Boundary terms in a cluster bound for the Hubbard model on the lonsdaleite lattice at n = 5/8

Spin-½ electrons move on an infinite three-dimensional lattice with sites A, B, C and D in each cell. Each cell's bonds, with the far end's cell offset in brackets, are of two types:
  α: A–B, C–D
  β: B–C, C–B(1,0,0), C–B(0,1,0), D–A(0,0,1), D–A(1,0,1), D–A(0,1,1)
Each site has four bonds.

  H = −Σ_bonds t T_ij + Σ_sites U d_i,

with T_ij = Σ_σ (c†_iσ c_jσ + h.c.), n_i = n_i↑ + n_i↓ and d_i = n_i↑ n_i↓. Here t = 1 and U = 6. There are n = 5/8 electrons per site, or 5/2 per cell, and e is the ground-state energy per site.

Take the cluster C010 D010 C100 B110 C110 A111, with sites numbered 1 to 6 in that order. Sites are named by position, so B100 is site B of cell (1,0,0). Which equalities between the means of equivalent operators raise its lower bound on e most, once the weights of H's own terms are optimized?

Bounds are rounded outwards (lower ones down, upper ones up). Gaps and percentages come from the printed numbers.

Averaging a ground state over the lattice's symmetries keeps its energy and gives equivalent terms equal means. All sites are equivalent. So if a cluster operator h has the same total coefficient, for each type of term, as one cell of H − μ Σ n_i, then 4e − 2.5μ = ⟨h⟩, which is at least the lowest level λ of h over all sectors of particle number and Sᶻ. Each bound has its own best μ, and a cluster's means refer to a mixture of the lowest states of h with the right density. The cluster has the bonds α 12, β 14 26 34 45. Equal weights give
  h = −2 T_12 − 1.5(T_14 + T_26 + T_34 + T_45) + 4(d_1 + d_2 + d_3 + d_4 + d_5 + d_6) − μ[(2/3)(n_1 + n_2 + n_3 + n_4 + n_5 + n_6)],
and e ≥ −1.8807 at μ ≈ −1.28. The largest sector has 400 states. Some of the means that should agree are (uncertified)
  d_1 0.060, d_2 0.100, d_3 0.017, d_4 0.103, d_6 0.021;
  T_14 0.781, T_26 1.182, T_34 1.123;
  n_1 0.666, n_2 0.786, n_3 0.493, n_4 0.778, n_6 0.533.
The optimized weights, at μ = −0.53, round to
  h = −2 T_12 − 2.94 T_14 − 0.26 T_26 − 2.8(T_34 + T_45)/2 + 8.09 d_1 + 3.18 d_2 + 2.69(d_3 + d_5)/2 + 9.81 d_4 + 0.23 d_6 + 0.95 n_1 + 0.69 n_2 − 0.3(n_3 + n_5)/2 + 0.64 n_4 + 0.14 n_6.
With 0, 1, 2, … electrons the lowest levels are about 0.00, −3.29, −5.20, −5.476, −5.478, −5.31, −4.88, −4.08, −3.01, 0.29, 4.82, 15.10, 28.24. The proved minimum gives e ≥ [−5.4779 − 0.53 × 2.5]/4 ≥ −1.7008. A separate certificate, not shown, has less rounded coefficients, and its own minimum over all particle numbers gives −1.7006.

Upper bounds come from trial states. Uncorrelated sites, filled at random so as to minimize just the on-site terms, have energy 0. A Hartree–Fock state in a doubled cell (local spins up to 0.32, a net spin of 0.06 per site, densities that differ by up to 0.21 on equivalent sites) gives e ≤ −0.9215. Separate rods holding 3/4 of the bonds, in matrix-product states of bond dimension 120, give e ≤ −0.8939. A gap is the distance from a lower bound to −0.9215, relative to the energy 0.9215 gained over the uncorrelated sites.

If operators F and G are equivalent in the lattice, a multiple of F − G may be added to h, and the best one forces ⟨F⟩ = ⟨G⟩. Below, operators are averaged over the permutations generated by (3 5). We write S_i for the spin at i, X_ij = Σ_σ (c†_iσ c_jσ + h.c.) n_i,−σ and S_ij = ½ c†_i σ c_j + h.c. (σ being the Pauli matrices). For the five types of operator whose means disagree most, among simple ones on up to three orbitals, imposing just the most violated relation gives
  T_16 − T_36, with mean 1.193: e ≥ −1.5813;
  n_3 T_16 − n_1 T_36, with mean 0.844: e ≥ −1.5889;
  n_4 T_16 − n_4 T_36, with mean 0.756: e ≥ −1.5883;
  n_3 T_24 − n_2 T_36, with mean 0.726: e ≥ −1.5990;
  T_35 − T_13, with mean 0.702: e ≥ −1.6749.
Each step below makes such trials and keeps the best, reoptimizing all coefficients. An arrow is a translation, and ~ another symmetry.
step | F | G | their sites | ⟨F⟩, ⟨G⟩ before | both after | lower bound | its rise as a share of the starting gap
1 | T_16 | T_36 | C010 A111 ~ C100 A111 | 0.629, −0.564 | 0.153 | −1.5813 | 15%
2 | T_35 | T_13 | C100 C110 ~ C010 C100 | 0.926, 0.367 | 0.513 | −1.5721 | 1.2%
3 | n_6 T_24 | n_4 T_36 | A111 D010 B110 ~ B110 C100 A111 | 0.287, 0.083 | 0.166 | −1.5590 | 1.7%
4 | S_2·S_6 | S_3·S_4 | D010 A111 ~ C100 B110 | −0.025, −0.107 | −0.097 | −1.5507 | 1.1%
5 | X_24 | X_36 | D010 B110 ~ C100 A111 | 0.105, 0.050 | 0.084 | −1.5464 | 0.6%
6 | S_3·S_16 | S_1·S_36 | C100 C010 A111 ~ C010 C100 A111 | −0.008, −0.050 | −0.033 | −1.5435 | 0.4%
7 | n_1 n_3 n_4 | n_3 n_4 n_5 | C010 C100 B110 ~ C100 B110 C110 | 0.113, 0.070 | 0.110 | −1.5405 | 0.4%
8 | X_61 | X_63 | A111 C010 ~ A111 C100 | 0.114, 0.061 | 0.095 | −1.5386 | 0.2%
9 | X_14 | X_62 | C010 B110 ~ A111 D010 | 0.202, 0.164 | 0.191 | −1.5359 | 0.3%
10 | S_3·S_24 | S_2·S_36 | C100 D010 B110 ~ D010 C100 A111 | −0.043, −0.065 | −0.050 | −1.5351 | 0.1%
11 | X_64 | X_46 | A111 B110 ~ B110 A111 | 0.069, 0.041 | 0.048 | −1.5341 | 0.1%
12 | n_3 T_24 | n_2 T_36 | C100 D010 B110 ~ D010 C100 A111 | 0.196, 0.156 | 0.174 | −1.5335 | 0.1%

Optimizing the weights of H's terms imposes 10 relations and gives −1.7006. Whole families, with P_ij = c†_i↑ c†_i↓ c_j↓ c_j↑ + h.c., Y_ij = Σ_σ (c†_iσ c_jσ + h.c.)(n_i,−σ − n_j,−σ)² and R_kij = c†_k↑ c†_k↓ (c_i↓ c_j↑ + c_j↓ c_i↑) + h.c., add to that:
family | more relations | lower bound | share of that gap closed
+ n_k T_ij | 19 | −1.5551 | 19%
+ T_ij | 3 | −1.5625 | 18%
+ S_k·S_ij | 19 | −1.5658 | 17%
+ X_ij | 14 | −1.5860 | 15%
+ R_kij | 19 | −1.5913 | 14%
+ d_k T_ij | 19 | −1.6205 | 10%
+ Y_ij | 5 | −1.6334 | 8.6%
+ n_k S_i·S_j | 19 | −1.6644 | 4.6%
+ S_i·S_j | 5 | −1.6782 | 2.9%
+ P_ij | 5 | −1.6838 | 2.2%
+ n_i n_j | 5 | −1.6867 | 1.8%
+ d_k S_i·S_j | 19 | −1.6876 | 1.7%
+ n_k n_i n_j | 6 | −1.6913 | 1.2%
+ n_i d_j | 14 | −1.6925 | 1.0%
+ the families on up to two orbitals together | 56 | −1.5333 | 21%
The first eight families' largest mismatches at the optimized weights are n_3 T_16 0.445 against n_1 T_36 −0.399; T_16 0.629 against T_36 −0.564; S_6·S_23 0.199 against S_4·S_23 −0.128; X_61 0.166 against X_63 −0.174; R_146 0.103 against R_346 −0.082; d_3 T_16 0.031 against d_1 T_36 −0.036; Y_16 0.270 against Y_36 −0.197; n_3 S_1·S_5 −0.002 against n_1 S_3·S_5 −0.113.
The family d_i d_j, with five relations, gains next to nothing alone and has no row. The last row took 4 s from a warm start, and the twelve chosen relations reach 99.9% of its gain over their starting point.

The gap 0.6118 of the best bound splits among the terms of H by the difference of their uncertified means:
term | coefficient per site | mean in the bound | in the best trial state | part of the gap
d_i | 6 | 0.03431 | 0.04615 | 0.0710
T_ij on α bonds | −0.5 | 0.83991 | 0.65096 | 0.0945
T_ij on β bonds | −1.5 | 0.87947 | 0.58199 | 0.4462
These approximate parts add up to 0.6117.

Result: −1.5333 ≤ e ≤ −0.9215, a gap of 66%. The lower bound comes from adding the families on up to two orbitals together, by a separate certificate that is not shown.